The saturation field of the spin-1 XXZ chain

Each site n ∈ ℤ has a spin Sₙ of length 1 (ħ = 1), and

H = H₀ − h Sᶻ_total, with H₀ = Σₙ [SˣₙSˣₙ₊₁ + SʸₙSʸₙ₊₁ + 0.5 SᶻₙSᶻₙ₊₁].

Bracket h_sat, the least h at which the polarized state is a ground state.

Upper bounds are rounded up, after adding a tiny safety margin.

The polarized state has ⟨H₀⟩ = 0.5 per site. A magnon (one spin lowered by a step) of momentum k costs h + T(k), with T(k) = −1 + 2 cos k.

With u = cos k, h + T = h + 2u − 1. This is h + 1 at k = 0 and h − 3 at k = π. Over all k, the largest root in h occurs at k = π. Below it a magnon lowers the energy, so h_sat ≥ h₁ = 3, where h + T = 2(u + 1).

For each spin let ν = s − Sᶻ and β = S⁺/√(2s). Then, summing the quadratic form over sites, H = const + β†(h + T)β + V, with

V = Σₙ [0.5 νₙνₙ₊₁ + (h − 1) νₙ(νₙ − 1)/2].

At h = 3, with |A|² = A†A, β†(h + T)β = Σₙ [(1/2) |S⁺ₙ + S⁺ₙ₊₁|²]. Every part is nonnegative at h₁, so h_sat = h₁ exactly.

For comparison, H is the sum of the translates of

K = Sˣ₁Sˣ₂ + Sʸ₁Sʸ₂ + (1/2) Sᶻ₁Sᶻ₂ − h[(1/2) (Sᶻ₁ + Sᶻ₂)],

whose polarized state lies below all its states with 1, 2, 3 and 4 magnons beyond h ≈ 3.00000, 2.186, 1.000 and 0.000, so h_sat ≤ 3.00001.

With coupling g on SᶻₙSᶻₙ₊₁, the cluster S₁…S₄ confirms each h₁ as h_sat to 0.00001:

g | h₁ | reached at
−0.5 | 1 | k = π
0.25 | 2.5 | k = π
0.75 | 3.5 | k = π
1 | 4 | k = π
1.5 | 5 | k = π
2 | 6 | k = π